Weighted clusters for the SU(4) Heisenberg model on the J₁–J₂ body-centred cubic lattice, J = (1, 0.6)

SU(4) spins, each with four colours, sit on the infinite J₁–J₂ body-centred cubic lattice. Its 3D cell has one site (A), and A(1,0,0) is A shifted by (1,0,0) cells. Each cell's seven bonds form two symmetry classes:
class 1, J₁ = 1: A–A(1,0,0), A–A(0,1,0), A–A(0,0,1), A–A(1,1,1) (first neighbours, making a connected net)
class 2, J₂ = 0.6: A–A(1,1,0), A–A(1,0,1), A–A(0,1,1) (second neighbours, making separate nets)
H = Σ J Pᵢⱼ counts each bond once. Pᵢⱼ swaps two sites' colours. Bound the ground-state energy per site, e.

Bounds are rounded outwards (lower ones down, upper ones up), and a tiny safety margin can shift even round values. Unless stated otherwise, gaps and percentages come from the printed numbers.

Let p₁, p₂ be the means of ⟨P⟩ over each class. Then e = 4p₁ + 1.8 p₂. The contents of Young diagrams with at most four rows show 8p₁ ≥ −3 on an eight-arm star and 8p₁ + 6p₂ ≥ −3 on a 14-arm star. Multiplying by 0.2 and 0.3 and summing gives e ≥ −1.5000.

Any state bounds e from above. These repeat a unit along the given cell vectors, perhaps with commuting or disjoint gates on top, so that interval arithmetic can evaluate them on the infinite lattice.
optimized unit | repeated by | e ≤
four unentangled spins | (1,1,2) (1,−1,0) (0,1,−1) | 10⁻⁶
two 8-site clusters | (2,2,0) (2,0,2) (0,2,2) | −0.3369
two 8-site clusters joined by eight 2-site gates | (2,2,0) (2,0,2) (0,2,2) | −0.4001

For Anderson's cluster bound, spread one cell's total couplings, 4 for p₁ and 1.8 for p₂, over the matching terms in a cluster, to make an operator W. Averaged over its symmetry copies, ⟨W⟩ = e in the ground state, so e ≥ λ for its lowest eigenvalue λ. The weights can be tuned, and other terms added with weights that cancel over equivalent places, since neither changes that average. These are five of 38 clusters tried with tuned weights, each the best trade-off of bound and simplicity in its size range, except IV, picked as a weaker contrast:
I, a triangle with two of its 25 neighbours: A, A(1,0,0), A(0,0,−1), A(1,1,0), A(0,−1,−1)
II, a class-2 square with two of its 34 neighbours: A, A(1,1,0), A(1,0,−1), A(0,−1,−1), A(1,0,0), A(0,0,−1)
III, a class-1 bond with six of its 20 neighbours: A, A(1,0,0), A(0,−1,0), A(0,0,−1), A(1,1,0), A(1,0,1), A(0,−1,−1), A(1,1,1)
IV, a class-2 square with two of its 34 neighbours and two further sites: A, A(1,1,0), A(1,0,−1), A(0,−1,−1), A(1,0,0), A(0,0,−1), A(2,0,1), A(−1,0,−2)
V, a class-1 bond with eight of its 20 neighbours: A, A(1,0,0), A(−1,0,0), A(2,0,0), A(0,−1,0), A(0,0,−1), A(1,1,0), A(1,0,1), A(0,−1,−1), A(1,1,1)

The table has certified lower bounds on e, with the number of free weights in brackets. The gap is from a row's best bound to the best trial state's energy, relative to 1.8501, that state's depth below the infinite-temperature energy 1.45.
cluster | sites | bonds by class | equal weights | tuned weights | added pair terms | added three-site terms | gap | seconds
I | 5 | 6+3 | −3.8667 | −3.3159 (2) | none free | −3.3159 (4) | 158% | 0.1
II | 6 | 8+5 | −3.0801 | −2.9001 (1) | none free | −2.9001 (2) | 135% | 0.2
III | 8 | 13+6 | −2.9328 | −2.3802 (2) | none free | −2.2188 (4) | 98% | 0.6
IV | 8 | 8+7 | −2.9597 | −2.9001 (2) | none free | −2.9001 (3) | 135% | 0.3
V | 10 | 15+6 | −2.6608 | −2.1319 (3) | −1.9865 (5) | not run | 86% | 5
On V, tuned weights close 23% of the gap from −2.6608 and added pair terms 6.4%.

Number the sites of V from 1 to 10. Each row's terms share its weight evenly.
for | terms | equal weight | mean in a ground state of that W | tuned weight
p₁ | 1–2 | 4/15 | 0.917 | 0.51
p₁ | 1–3, 2–4 | 8/15 | −0.228 | 0.47
p₁ | 1–5, 1–6, 1–10, 2–7, 2–8, 2–9 | 1.6 | −0.414 | 2.76
p₁ | 5–8, 5–9, 6–7, 6–9, 7–10, 8–10 | 1.6 | −0.766 | 0.26
p₂ | 1–7, 1–8, 1–9, 2–5, 2–6, 2–10 | 1.8 | −0.497 | 1.8
Equal weights let p₁ be −0.766 on 5–8 but 0.917 on the equivalent 1–2. Tuning gives these two terms the weights 0.043 and 0.51, and both means become −0.414 in a mixture of the tuned W's lowest states. For the Young diagrams [3,3,2,2], [4,2,2,2], [4,4,1,1], [5,3,1,1], [4,3,2,1], W's lowest levels are −2.1324, −2.1260, −2.1176, −2.1148, −2.0868, and no other sector goes below the least of them. With these rounded weights, interval Cholesky factorization proves W ≥ −2.1324, so e ≥ −2.1324. The table's −2.1319 comes from a separate certificate, with the weights tuned to seven decimals.

That optimum still tells apart operators that the lattice makes equivalent. Added terms equalize the sets (a) and (b) in turn.
set | added terms | mean just before its turn | weight
(a) | P on 3–5, 3–6, 3–10, 4–7, 4–8, 4–9 | −0.290 | −0.256
(a) | P on 5–6, 5–10, 6–10, 7–8, 7–9, 8–9 | 0.678 | 0.256
(b) | P on 3–7, 3–8, 3–9, 4–5, 4–6, 4–10 | −0.026 | −0.143
(b) | P on 5–7, 6–8, 9–10 | 0.474 | 0.143
The five earlier weights are now 0.494, 1.044, 2.142, 0.32, 1.8. With this rounding, W ≥ −1.9867, so e ≥ −1.9867, a gain of 0.1457. With unrounded weights, the two steps bring 70% and 30% of the gain. The table's −1.9865 comes from a separate certificate, with the weights tuned to seven decimals.

No cluster here improves on the −1.5000 worked out above. So −1.5000 ≤ e ≤ −0.4001, which is 0.4001 to 1.5000 below the unentangled state's 0.
uncertified mean | optimum of cluster V | best trial state | difference × coefficient in e
p₁ | −0.3960 | −0.0854 | 1.2424
p₂ | −0.2235 | −0.0325 | 0.3438
The last column adds up to 1.5862, which differs from cluster V's gap of 1.5864 owing to rounding.

Retuning cluster III, without added terms, at other values of J₂ gives these bounds, beside its uncertified means:
J₂ | e ≥ | p₁ | p₂
0 | −2.2385 | −0.56 | 0.08
0.2 | −2.1935 | −0.55 | 0.02
0.4 | −2.2563 | −0.51 | −0.17
0.8 | −2.5313 | −0.47 | −0.27
1 | −2.7076 | −0.44 | −0.32
1.4 | −3.2523 | −0.07 | −0.70